Sturmian bounds for H₆⁵⁺ as a piece of the body-centred cubic lattice

Nuclei 1–6, each of charge 1, are fixed at (0,0,0), (1,1,1), (2,2,0), (2,2,2), (3,3,1) and (4,4,2), in units of 0.8/√3. An electron in ℝ³, at distances r₁, …, r₆ from them, has H = −½Δ − 1/r₁ − … − 1/r₆ in atomic units. We enclose its ground energy E.

Bounds are rounded outwards (lower ones down, upper ones up), and the ratios Mv/v up for E's lower bound and down for its upper one. Gaps and percentages of −E come from the printed bounds.

The point group C₂h makes the sites within {1,6}, {2,5} and {3,4} equivalent. The table gives the distances Rᵢⱼ, the potential of the other charges Zⱼ, and ⟨H⟩ (rounded up) in each nucleus's own 1s orbital. Distances, overlaps and matrices are shown rounded, but used unrounded.
site | to 1 | to 2 | to 3 | to 4 | to 5 | to 6 | Σ Zⱼ/Rᵢⱼ | 1s energy
1 | 0 | 0.8 | 1.31 | 1.6 | 2.01 | 2.77 | 3.50 | −3.31
2 | 0.8 | 0 | 0.8 | 0.8 | 1.31 | 2.01 | 5.01 | −3.99
3 | 1.31 | 0.8 | 0 | 0.924 | 0.8 | 1.6 | 4.97 | −4.04
Site 3 gives E ≤ −4.04, and merging all 6 units of charge gives E ≥ −18.

In the inner product of −½Δ + k²/2, k/rᵢ = Σₙ Pᵢₙ/n, where Pᵢₙ projects on the n² Sturmians of shell n about site i (hydrogen orbitals, all with exponent k). So H ≥ −k²/2 exactly when K = Σ ZᵢPᵢₙ/n is at most k (Birman–Schwinger). Past shell N, replacing 1/n by 1/(N+1) raises K and gives a lower bound on E, while replacing it by 0 gives an upper bound. As Σₙ Pᵢₙ = 1, either leaves a finite matrix.

For N = 1, K ≤ 3 + ½Σ ZᵢPᵢ₁, and that sum's nonzero eigenvalues are those of Mᵢⱼ = S(Rᵢⱼ)Zⱼ, with the overlap S(R) = (1+kR)e^(−kR). For a positive v, the top one lies between the least and greatest (Mv)ᵢ/vᵢ (Collatz–Wielandt). At k = 3.8, S(0.8) = 0.193, S(0.924) = 0.135, S(1.31) = 0.042, S(1.6) = 0.016, S(2.01) = 0.0041 and the rest are under 0.0005. Here are M, with its columns summed over equivalent sites, and a v:
M | 1,6 | 2,5 | 3,4 | v | Mv/v
1 | 1.000 | 0.197 | 0.058 | 1 | 1.511
2 | 0.197 | 1.042 | 0.387 | 2 | 1.527
3 | 0.058 | 0.387 | 1.135 | 2 | 1.551
So K ≤ 3 + 1.551/2 ≤ 3.8, and E ≥ −7.22.
For the upper bound, K ≥ Σ ZᵢPᵢ₁. At k = 2.35, S(0.8) = 0.439, S(0.924) = 0.362, S(1.31) = 0.189, S(1.6) = 0.111, S(2.01) = 0.051 and S(2.77) = 0.011. Here are M, with its columns summed over equivalent sites, and a v:
M | 1,6 | 2,5 | 3,4 | v | Mv/v
1 | 1.011 | 0.490 | 0.300 | 7 | 2.365
2 | 0.490 | 1.189 | 0.879 | 12 | 2.353
3 | 0.300 | 0.879 | 1.362 | 12 | 2.415
So K reaches 2.353 ≥ 2.35, and E ≤ −2.76125.

More shells, with k tuned, give these bounds in interval arithmetic. Only functions invariant under C₂h are needed, as the ground state is positive.
N | functions | tail 6/(N+1) | lower | upper | gap/(−E) | time
1 | 3 | 3 | −7.12 | −2.80 | 80% | 20 ms
2 | 12 | 2 | −5.72 | −4.25 | 27% | 10 ms
3 | 30 | 3/2 | −5.49 | −4.98 | 9.4% | 10 ms
4 | 60 | 6/5 | −5.43 | −5.27 | 3.0% | 20 ms
6 | 168 | 6/7 | −5.408 | −5.378 | 0.56% | 40 ms
8 | 360 | 2/3 | −5.404 | −5.392 | 0.22% | 90 ms
12 | 1092 | 6/13 | −5.4008 | −5.3971 | 0.069% | 1.0 s
14 | 1680 | 2/5 | −5.4004 | −5.3979 | 0.046% | 2.8 s
From N = 8 to 14 the gap falls like N^−2.8. The upper bound passes site 3's −4.04 by N = 2. An uncertified Ritz calculation in 294 Gaussians gives −5.3994.

A cut only misprices the weight beyond it. Here, uncertified, are the N = 14 trial state's weights ⟨Pᵢₙ⟩ in percent, the Gaussians' ⟨1/rᵢ⟩ = −∂E/∂Zᵢ, and the same derivative of the N = 2 lower bound.
site | n=1 | 2 | 3 | 4 | 5 | n>5 | ⟨1/rᵢ⟩ | at N=2
1 | 5.0 | 19.1 | 33.9 | 25.9 | 9.6 | 6.5 | 0.767 | 0.970
2 | 33.7 | 40.0 | 20.2 | 3.8 | 1.1 | 1.2 | 1.35 | 1.51
3 | 40.5 | 44.4 | 12.4 | 1.4 | 0.5 | 0.8 | 1.47 | 1.61
So ⟨−½Δ⟩ ≈ −5.399 + 2×0.767 + 2×1.35 + 2×1.47 ≈ 1.8. Cutting only some sites from 8 shells to 2 drops the lower bound from −5.404 to −5.629 for {1,6} (4.2% of −E), −5.440 for {2,5} (0.67%) and −5.422 for {3,4} (0.33%).

Taking one nucleus away, with the others fixed, releases its repulsion less the rise in E:
removed | N | new E | repulsion lost | net energy released
1 | 10 | [−4.6968, −4.6926] | [3.4980, 3.4981] | [2.7902, 2.7970]
2 | 10 | [−4.2549, −4.2494] | [5.0121, 5.0122] | [3.8611, 3.8692]
3 | 10 | [−4.1038, −4.0980] | [4.9729, 4.9730] | [3.6705, 3.6789]
Losing nucleus 2 provably releases most among these.